Casimir bounds for Ni₉Cr₃ as a 12-site fragment of the honeycomb lattice

Sites 1, 2, 3, 5, 7, 9, 10, 11, 12 are Ni²⁺ (s = 1); sites 4, 6, 8 are Cr³⁺ (s = 3/2). H = Σ J Sᵢ·Sⱼ over 12 bonds (model values, cm⁻¹):
J = 20 on 4–5, 8–9
J = 4 on 1–2, 2–3, 2–5, 4–6, 5–7, 6–8, 7–9, 9–10, 10–11, 10–12
Bound E₀, the lowest of its 1,259,712 energies, by splitting H into solvable pieces.

Bounds are rounded outwards (lower ones down, upper ones up). Gaps, the slack and its shares come from the printed numbers.

If H is a sum of pieces, E₀ is at least the sum of their lowest eigenvalues. S(A) sums the spins on the sites A, so S(A)² = Σ s(s+1) + 2Σ Sᵢ·Sⱼ. Two such spins of sizes a and b, coupled to c (written a ⊗ b → c), have S(A)·S(B) = [c(c+1) − a(a+1) − b(b+1)]/2. Images are under the 8 symmetries generated by (11 12), (1 3) and (1 11)(2 10)(3 12)(4 8)(5 9).

Minimizing each bond, E₀ ≥ −8×4×1×(1 + 1) − 2×20×1×(3/2 + 1) − 2×4×(3/2)×(3/2 + 1) = −194. That would need S₂·S(1,3,5) = −3×2 = −6, below its minimum −4.

A star is a site with some of its neighbours. A linear program shares the couplings among stars:
  4 S₂·S(1,3,5) ≥ −4×1×(3 + 1) = −16; likewise S₁₀·S(9,11,12)
  4 S₄·S(5,6) ≥ −4×(3/2)×(5/2 + 1) = −21; likewise S₈·S(6,9)
  4 S₅·S(4,7) ≥ −4×1×(5/2 + 1) = −14; likewise S₉·S(7,8)
  12 S₄·S₅ ≥ −12×1×(3/2 + 1) = −30; likewise S₈·S₉
Pairs in several pieces get their full J: 12 + 2×4 = 20 on 4–5 (and pairs equivalent by symmetry). So E₀ ≥ −2×16 − 2×21 − 2×14 − 2×30 = −162.

Any state's mean energy bounds E₀ from above. A collinear state with 2, 4, 7, 8, 10 down satisfies every bond and gives −2×30 − 2×9 − 8×4 = −110. In a coupled state Sᵢ acts as gᵢS(A) (projection theorem), with g = 1 at first. Joining A to B adds the energy K times the product S(A)·S(B), where K = Σ J gᵢgⱼ over the bonds between them:
  Align S(1,3) to 2: g = 1/2.
  Align S(11,12) to 2: g = 1/2.
  S₈ with S₉, 3/2 ⊗ 1 → 1/2: product (0.75 − 3.75 − 2)/2 = −2.5, K = 20, energy −50; g scales by (3.75 − 2.5)/0.75 = 5/3 and −2/3.
  S₆ with S(8,9), 3/2 ⊗ 1/2 → 1: product (2 − 3.75 − 0.75)/2 = −1.25, K = 4×(5/3) = 20/3, energy −25/3; g scales by (3.75 − 1.25)/2 = 5/4 and −1/4.
  S₅ with S(6,8,9), 1 ⊗ 1 → 2: product (6 − 2 − 2)/2 = 1, K = 0, energy 0; g scales by 1/2 and 1/2.
  S₄ with S(5,6,8,9), 3/2 ⊗ 2 → 1/2: product (0.75 − 3.75 − 6)/2 = −4.5, K = 20×(1/2) + 4×(5/8) = 12.5, energy −56.25; g scales by (3.75 − 4.5)/0.75 = −1 and 2.
  S(4,5,6,8,9) with S₇, 1/2 ⊗ 1 → 1/2: product (0.75 − 0.75 − 2)/2 = −1, K = 4 + 4×(1/6) = 14/3, energy −14/3; g scales by (0.75 − 1)/0.75 = −1/3 and 4/3.
  S₂ with S(4…9), 1 ⊗ 1/2 → 3/2: product (3.75 − 2 − 0.75)/2 = 0.5, K = 4×(−1/3) = −4/3, energy −2/3; g scales by (2 + 0.5)/3.75 = 2/3 and 1/3.
  S₁₀ with S(11,12), 1 ⊗ 2 → 1: product (2 − 2 − 6)/2 = −3, K = 2×4×(1/2) = 4, energy −12; g scales by (2 − 3)/2 = −1/2 and 3/2.
  S(1,3) with S(2,4…9), 2 ⊗ 3/2 → 1/2: product (0.75 − 6 − 3.75)/2 = −4.5, K = 2×4×(1/2)×(2/3) = 8/3, energy −12; g scales by (6 − 4.5)/0.75 = 2 and −1.
  S(1…9) with S(10,11,12), 1/2 ⊗ 1 → 3/2: product (3.75 − 0.75 − 2)/2 = 0.5, K = 4×(−1/2)×(1/54) = −1/27, energy −1/54.
So E₀ ≤ −50 − 25/3 − 56.25 − 14/3 − 2/3 − 2×12 − 1/54 < −143.93, with S = 3/2.

method | certified E₀ | relative gap to −150.53
12 bonds | ≥ −194.00 | 29%
+ 20 stars | ≥ −162.00 | 7.6%
+ mixtures of S(A)², S(B)², S(A)·S(B) on pairs, ≤ 6 connected sites, stars or bicliques (0.2 s) | ≥ −162.00 | 7.6%
SDP, ⟨O†O⟩ ≥ 0 for O linear in the spins (26 moments, <0.1 s) | ≥ −203.55 | 35%
SDP, O quadratic (654 moments, 0.8 s) | ≥ −151.18 | 0.43%
collinear | ≤ −110.00 | 27%
coupled | ≤ −143.93 | 4.4%
matrix-product state (80 multiplets kept, S = 3/2, 2 s) | ≤ −150.53 | 0

Uncertified ⟨Sᵢ·Sⱼ⟩, averaged over images, in the matrix-product state (coupled state in brackets): −1.47 (−1.50) on 1–2, −0.62 (−0.09) on 2–5, −2.37 (−2.38) on 4–5, −2.54 (−2.45) on 4–6, −0.87 (−0.58) on 5–7. The last split's slack, −150.53 + 162 = 11.47, divides among its pieces by how far their means in that state (from unrounded correlations) exceed their minima:
piece | mean | minimum | share with images
4 S₂·S(1,3,5) | −14.22 | −16 | 31%
12 S₄·S₅ | −28.43 | −30 | 27%
4 S₄·S(5,6) | −19.65 | −21 | 24%
4 S₅·S(4,7) | −12.97 | −14 | 18%